Spin conditions in density-matrix bounds: FeH⁻, (6e, 5o)

The bond length is set to 1.56 Å. H is the Coulomb Hamiltonian of 6 electrons in the 5 natural orbitals of a CASSCF/cc-pVDZ solution, averaged equally over ³A₂ and ⁵A₂, with 11 inner orbitals (6 a₁, 1 a₂, 2 b₁, 2 b₂) kept full. This finite model is defined by its integrals in double precision, and its lower bounds say nothing about the continuum.

Orbitals (C2v labels; main atomic weights; outer means beyond the valence shells):
1 (a₁): σ on Fe; Fe 3d 83%, Fe 4s 16%
2 (a₁): partly outer σ
3 (a₁): Fe 3dδ
4 (b₁), 5 (b₂): Fe 3dπ

The determinant Φ with occupations |21021⟩ and unpaired spins up lies at −1262.7929 hartree. E is H's lowest triplet eigenvalue, in millihartree (mEh) from there, and −E will be called the correlation energy. How much does each way of imposing the spin tighten the lower bound, and can the bounds order the triplet and the quintet of this H?

Energy bounds are rounded outwards (lower ones down, upper ones up). The gaps and percentages that follow come from the printed numbers, and are rounded up where marked ≤.

⟨H⟩ is linear in the one- and two-electron density matrices (the moments), so its minimum under conditions that every state obeys is a lower bound, here certified in interval arithmetic. The minimizing moments are called the optimum. With annihilators a, occupations n = a†a and their total N, ⟨B†B⟩ ≥ 0 for any linear combination B of monomials aa (D), a†a† (Q) or a†a (G). For aaa (T1) or a†aa (T2), the three-electron terms cancel in ⟨B†B + BB†⟩ ≥ 0. T2′ is ⟨B†B + CC†⟩ ≥ 0, where C is of type a†aa and B adds single annihilators to it.

Full CI (12 ³A₂ functions) gives a state Ψ with the leading weights |21111⟩ 0.995, |12111⟩ 0.0046 and occupations 1.995, 1.005, 1.000, 1.000, 1.000. By symmetry Φ has no weight in it, so the correlation energy here includes a change of configuration. Ψ proves E ≤ −116.902 and is numerically exact, so a lower bound's gap to that is its own slack. The lowest singlet (¹A₁, led by |21120⟩ 0.438, |21102⟩ 0.438) is at most −33.2 and the lowest quintet (⁵A₂, led by |21111⟩ 0.995, |12111⟩ 0.0046) is at most −131.582.

With only ⟨X(N − 6)⟩ = 0, for X = 1 or a†a, every spin is admitted, so the quintet caps the bound at −131.582. ⟨X(S_z − 1)⟩ = 0 admits every S ≥ 1, so the quintet caps that bound at −131.582. ⟨S²⟩ = 2 on spin-averaged moments admits mixtures, such as 2/3 singlet and 1/3 quintet (2/3×0 + 1/3×6 = 2). Those trial states give 2/3×(−33.2) + 1/3×(−131.582) ≈ −66.0, which is above E, so this mixture does no harm. One can also fix ⟨S²⟩ together with any S_z of the triplet. In the top component, S_z = 1, which is Ψ's and has 4 ↑ and 2 ↓ electrons, ⟨S₋S₊⟩ = 2 − 1×2 = 0, so ⟨XS₊⟩ = 0 as well.

Lower bounds on E, with gaps over the correlation energy:
imposed | moments | DQG | DQG+T1 | DQG+T1+T2′ | seconds | ⟨S²⟩ at DQG
no spin | 76 | −131.59 (13%) | −131.59 (13%) | −131.59 (13%) | 0.03/0.03/0.08 | 6.00
S², averaged | 76 | −119.79 (2.5%) | −118.030 (0.96%) | −116.903 (≤ 0.00086%) | 0.03/0.04/0.1 | 2.00
S_z = 1 alone | 165 | −131.59 (13%) | −131.59 (13%) | −131.59 (13%) | 0.05/0.06/0.2 | 6.00
S², S_z = 0 | 165 | −118.93 (1.7%) | −116.911 (0.0077%) | −116.903 (≤ 0.00086%) | 0.05/0.09/0.4 | 2.00
S², S_z = 1, S₊ | 165 | −116.905 (0.0026%) | −116.903 (≤ 0.00086%) | −116.903 (≤ 0.00086%) | 0.06/0.08/0.3 | 2.00

The top component closes 99.9% of the averaged DQG gap.

With S_z = 1 alone, the DQG optimum breaks ⟨XS₊⟩ = 0 for X = a†₄↓a₄↑.
term of XS₊ | Ψ | that optimum
a†₁↑a†₄↓a₄↑a₁↓ | −0.001 | 0.001
a†₂↑a†₄↓a₄↑a₂↓ | −0.243 | 0.249
a†₃↑a†₄↓a₄↑a₃↓ | 0.085 | 0.250
n₄↓ − n₄↑n₄↓ | 0.079 | 0.250
a†₄↓a†₅↑a₅↓a₄↑ | 0.079 | 0.250
sum | −0.001 (0 before rounding) | 1.000

With averaged moments, the DQG optimum violates T1, for example on orbitals 2 [partly outer σ], 3 [Fe 3dδ] and 4 [Fe 3dπ]. Take B₁ = a₄↑a₃↓a₂↑ and B₂ = a₄↓a₃↑a₂↑ (braces are anticommutators).
rounded mean of | averaged Ψ | DQG
{B₁†, B₁} = n₂↑n₃↓n₄↑ + (1−n₂↑)(1−n₃↓)(1−n₄↑) = 1 − n₂↑ − n₃↓ − n₄↑ + n₂↑n₃↓ + n₂↑n₄↑ + n₃↓n₄↑ | 0.175 | 0.329
{B₂†, B₂} = n₂↑n₃↑n₄↓ + (1−n₂↑)(1−n₃↑)(1−n₄↓) | 0.159 | 0.010
{B₁†, B₂} = [n₂↑ + (1−n₂↑)]a†₃↓a†₄↑a₄↓a₃↑ = a†₃↓a†₄↑a₄↓a₃↑ | 0.167 | 0.161
For B = B₁ − 2B₂, the last column gives ⟨B†B + BB†⟩ = 0.329 + 4×0.010 − 4×0.161 = −0.275, against 0.143 in the averaged Ψ.

With averaged moments, the DQG optimum violates T2, for example on orbitals 2 [partly outer σ], 3 [Fe 3dδ] and 4 [Fe 3dπ]. Take B₁ = a†₂↓a₄↑a₃↓ and B₂ = a†₂↓a₄↓a₃↑.
rounded mean of | averaged Ψ | DQG
{B₁†, B₁} = (1−n₂↓)n₃↓n₄↑ + n₂↓(1−n₃↓)(1−n₄↑) = n₂↓ − n₂↓n₃↓ − n₂↓n₄↑ + n₃↓n₄↑ | 0.175 | 0.326
{B₂†, B₂} = (1−n₂↓)n₃↑n₄↓ + n₂↓(1−n₃↑)(1−n₄↓) | 0.159 | 0.007
{B₁†, B₂} = [(1−n₂↓) + n₂↓]a†₃↓a†₄↑a₄↓a₃↑ = a†₃↓a†₄↑a₄↓a₃↑ | 0.167 | 0.161
For B = B₁ − 2B₂, the last column gives ⟨B†B + BB†⟩ = 0.326 + 4×0.007 − 4×0.161 = −0.290, against 0.143 in the averaged Ψ.

The quintet is bounded with averaged moments and ⟨S²⟩ = 6. With the top component's bounds and the two trial energies, that encloses its height above the triplet.
conditions | quintet ≥ | at least | at most
DQG | −131.583 | −131.583 − (−116.902) = −14.681 | −131.582 − (−116.905) = −14.677
DQG+T1 | −131.583 | −131.583 − (−116.902) = −14.681 | −131.582 − (−116.903) = −14.679
DQG+T1+T2′ | −131.583 | −131.583 − (−116.902) = −14.681 | −131.582 − (−116.903) = −14.679
DQG proves that the quintet is the lower of the two in these orbitals, and the last rung pins the splitting to a width of 0.002, or 0.014% of the trial energies' difference.